Cutting the diphenylmethyl radical into fragments: lower bounds in the Hubbard model

The molecule is C₁₃H₁₁, with the SMILES [CH](c1ccccc1)c1ccccc1. Its 13 carbons, numbered in that order, have one π orbital each, and the 14 bonds are 1–2–…–7, 8–9–10–11–12–13, 1–8, 2–7 and 8–13. The Hamiltonian is H = −t Σ hᵢⱼ + U Σ nᵢ↑nᵢ↓, where hᵢⱼ = Σσ (c†ᵢσ cⱼσ + h.c.) hops along a bond. Here t = 1 and U = 6, so energies are in units of t.

We bound E₀, the lowest energy of this finite lattice model with 13 π electrons, using interacting pieces of at most six atoms.

Bounds are rounded outwards (lower ones down, upper ones up). Gaps and percentages come from the printed numbers.

From above, the best determinant found gives −4.516 and a matrix-product state of bond dimension 200 gives E₀ ≤ −5.832, with a hopping energy of −10.8. For a lower bound, put xᵢ = nᵢ − 1 and qᵢ = xᵢ²/2. Since Σxᵢ = 0, the on-site terms equal 6Σqᵢ. If H is cut into pieces, E₀ is at least the sum of their lowest eigenvalues, each taken over all electron numbers N and spins S (Anderson's bound).

Start with the stars (an atom and its neighbours). Each term is shared equally among those of the 13 pieces that contain it. Like pieces share a row.

piece | how many | N, S | energy ≥
−(1/2)(h₁₂ + h₂₃ + h₂₇) + 2(q₁ + q₃ + q₇) + (3/2)q₂ | 2 | 4, 1 | −0.877292
−(1/2)(h₁₂ + h₁₈) + 2q₁ + (3/2)(q₂ + q₈) | 1 | 3, 1/2 | −0.681207
−(1/2)(h₂₃ + h₃₄) + (3/2)q₂ + 2(q₃ + q₄) | 4 | 3, 1/2 | −0.649984
−(1/2)(h₃₄ + h₄₅) + 2(q₃ + q₄ + q₅) | 6 | 3, 1/2 | −0.618034

So E₀ ≥ −2×0.877292 − 0.681207 − 4×0.649984 − 6×0.618034 = −8.743931. The pieces' ground states disagree: ⟨h₂₃⟩ is 0.94 in {1, 2, 3, 7} but 1.17 in {2, 3, 4} (the symmetry-averaged trial state has 0.73), and ⟨q₂⟩ is 0.070 in {1, 2, 8} but 0.134 in {1, 2, 3, 7} (the trial state has 0.078). Moving a little of a term to the piece where it contributes the higher energy raises the sum.

The next table tunes the shares, then adds a free-electron piece that spans the whole graph (its minimum is −Σ|one-electron levels|), and then lets overlapping pieces trade terms Sᵢ·Sⱼ, xᵢxⱼ and longer hops that cancel in the sum. A linking piece is a bond that those rings miss, with its neighbours if that makes at most six.

pieces | how many | atoms in each | equal | tuned | free piece | trades | gap/hopping energy | seconds
bonds | 14 | 2 | −14.651 | −14.622 | −12.765 | −12.765 | 64% | 0.6
stars | 13 | 3–4 | −8.744 | −7.342 | −7.342 | −7.170 | 12% | 1.8
connected triples | 17 | 3 | −9.209 | −7.972 | −7.972 | −7.963 | 20% | 1.8
hexagons with linking pieces | 4 | 5–6 | −7.053 | −6.319 | −6.319 | −6.185 | 3.3% | 7.7
connected sets of four | 22 | 4 | −8.887 | −6.910 | −6.910 | −6.663 | 7.7% | 4.9
bonds with all their neighbours | 14 | 4–5 | −8.352 | −6.707 | −6.707 | −6.512 | 6.3% | 4.8

For the hexagons with linking pieces, the three steps remove 60%, 0% and 11% of the equal shares' gap.

Here is a whole certificate on the hexagons with linking pieces, with the shares from the column “trades” rounded. One piece is left with no terms. Copies are images under the symmetries of H. A piece's slack is its mean in the symmetry-averaged trial state less its bound.

piece | copies | N, S | energy ≥ | slack
−0.7h₁₂ − 0.3h₁₈ − 0.45(h₂₃ + h₂₇) + 3q₁ + 5.85q₂ + 0.3(q₃ + q₇) + 0.1q₈ + 0.5(x₁x₂ + x₂x₃ + x₂x₇) − 0.5x₁x₈ − 0.3x₃x₇ + 0.2S₁·S₂ − 0.2S₁·S₈ + 0.4(S₂·S₃ + S₂·S₇) + 0.3S₃·S₇ | 2 | 5, 1/2 | −1.044 | 0.126
−0.55(h₂₃ + h₂₇) − (h₃₄ + h₄₅ + h₅₆ + h₆₇) + 0.05q₂ + 5.7(q₃ + q₇) + 6(q₄ + q₅ + q₆) − 0.5(x₂x₃ + x₂x₇) + 0.3x₃x₇ − 0.4(S₂·S₃ + S₂·S₇) − 0.3S₃·S₇ | 2 | 6, 0 | −2.058 | 0.059

So E₀ ≥ −2×1.044 − 2×2.058 = −6.204. The slacks of all copies add up to 0.370, which is this certificate's gap up to rounding, and 68% of that lies in the piece on {1, 2, 3, 7, 8} and its image. The best entry in the table of all the cuts gives −6.185 ≤ E₀ ≤ −5.832.